Critical couplings of the Hulthén potential in two dimensions, from Birman–Schwinger traces

In the continuum in two dimensions, H = −∇² − g v(r) (ħ = 1, mass ½), with v(r) = 1/(e^r − 1). Bound states with |m| = 1 appear at couplings g₁ < g₂ < …. Bound the first two from the sums Tₙ = Σⱼ gⱼ⁻ⁿ, then repeat for |m| = 2 and for |m| = 3.

Bounds are rounded outwards (lower ones down, upper ones up). Percentages come from the printed numbers.

At zero energy the radial function is r f, with f″ + 3f′/r = −g v f and f(0) = 1. It decays when the Jost function D(g) = f(∞) vanishes. Expanding f = Σ(−g)ⁿfₙ gives f₀ = 1 and fₙ₊₁(r) = ∫₀^r s v(s) [1 − (s/r)²] fₙ(s) ds/2, and these nested integrals were enclosed with piecewise Taylor polynomials in 1.3 s. With D = Σ(−g)ⁿdₙ:

d₁ = ∫ r v dr/2 = π²/12 ≈ 0.8224670
d₂ ≈ 0.2575820, d₃ ≈ 0.04326759, d₄ ≈ 0.004551227, d₅ ≈ 0.0003283880, d₆ ≈ 0.00001727084

Decimals are shown rounded, and later steps use unrounded values. D is the determinant Π(1 − g/gⱼ) of a positive kernel, so T₁ = d₁, T₂ = d₁T₁ − 2d₂, and so on by Newton's identities:

T₂ ≈ 0.6764520 − 0.5151639 ≈ 0.1612881
T₃ ≈ 0.13265414 − 0.21185267 + 0.12980276 ≈ 0.05060423
T₄ ≈ 0.04162031 − 0.04154490 + 0.03558617 − 0.01820491 ≈ 0.01745667
T₅ ≈ 0.006200048, T₆ ≈ 0.002224740

Positivity means Tₙ^(−1/n) < g₁ < Tₙ₋₁/Tₙ. By Bonferroni's inequalities, the first zero of D cut off at order n is a lower bound for odd n and an upper one for even n. A validated node count gives 2.76953 < g₁ < 2.76954, and brackets give each printed bound's relative error, from the middle of that interval.

n | Tₙ^(−1/n) | Tₙ₋₁/Tₙ | zero at order n
1 | 1.21 (56%) | none | 1.21 (56%)
2 | 2.48 (10%) | 5.10 (84%) | none
3 | 2.703 (2.4%) | 3.19 (15%) | 2.12 (23%)
4 | 2.751 (0.67%) | 2.90 (4.7%) | none
5 | 2.7638 (0.21%) | 2.816 (1.7%) | 2.702 (2.4%)
6 | 2.7677 (0.066%) | 2.787 (0.63%) | 2.7791 (0.35%)

Four traces also define a 2×2 Ritz problem, (T₁ − gT₂)(T₃ − gT₄) = (T₂ − gT₃)², or g² − 24.31925g + 61.25848 = 0. Its roots G₁ ≈ 2.8538 and G₂ ≈ 21.465 give g₁ ≤ 2.854, 1.5 times closer than T₃/T₄, and g₂ ≤ 21.5. Taking G₂⁻⁴ ≈ 4.71×10⁻⁶ out of T₄ raises that trace's bound from 2.75112 to g₁ ≥ 2.75130, which removes 0.98% of its error. Taking G₁⁻² ≈ 0.12279 out of T₂ gives g₂ ≥ 5.09, which is 27% below the node count's g₂ ≈ 6.9841.

For |m| = 2, the kernel is [1 − (s/r)⁴]/4:
d₁ = ∫ r v dr/4 = π²/24 ≈ 0.4112335
d₂ ≈ 0.07369887, d₃ ≈ 0.007781621, d₄ ≈ 0.0005510244
T₂ ≈ 0.16911301 − 0.14739774 ≈ 0.02171527
T₃ ≈ 0.008930046 − 0.030307445 + 0.023344863 ≈ 0.001967464
T₄ ≈ 0.0008090873 − 0.0016003907 + 0.0032000634 − 0.0022040977 ≈ 0.0002046623
Then g² − 72.27295g + 588.6729 = 0, so 8.36 ≤ g₁ ≤ 9.36 and, from T₃, 11.0 ≤ g₂ ≤ 63.0.

For |m| = 3, the kernel is [1 − (s/r)⁶]/6:
d₁ = ∫ r v dr/6 = π²/36 ≈ 0.2741557
d₂ ≈ 0.03430646, d₃ ≈ 0.002627962, d₄ ≈ 0.0001393839
T₂ ≈ 0.075161336 − 0.068612922 ≈ 0.006548414
T₃ ≈ 0.0017952848 − 0.0094053111 + 0.0078838868 ≈ 0.0002738605
T₄ ≈ 0.00007508041 − 0.00022465290 + 0.00072047077 − 0.00055753550 ≈ 0.00001336278
Then g² − 149.5454g + 2574.776 = 0, so 16.54 ≤ g₁ ≤ 19.9 and, from T₄, 19.4 ≤ g₂ ≤ 130.

In these two cases node counts give g₁ ≈ 8.6108 and 17.531, and g₂ ≈ 15.229 and 26.539, so g₂/g₁ goes from 2.52 to 1.77 and 1.51. Bargmann's 1/T₁ now falls short of g₁ by 72% and 79%, and T₂^(−1/2) by 21% and 30%. These intervals don't order the second |m| = 1 level and the first |m| = 3 level, which the node count puts at g ≈ 6.9841 and 17.531.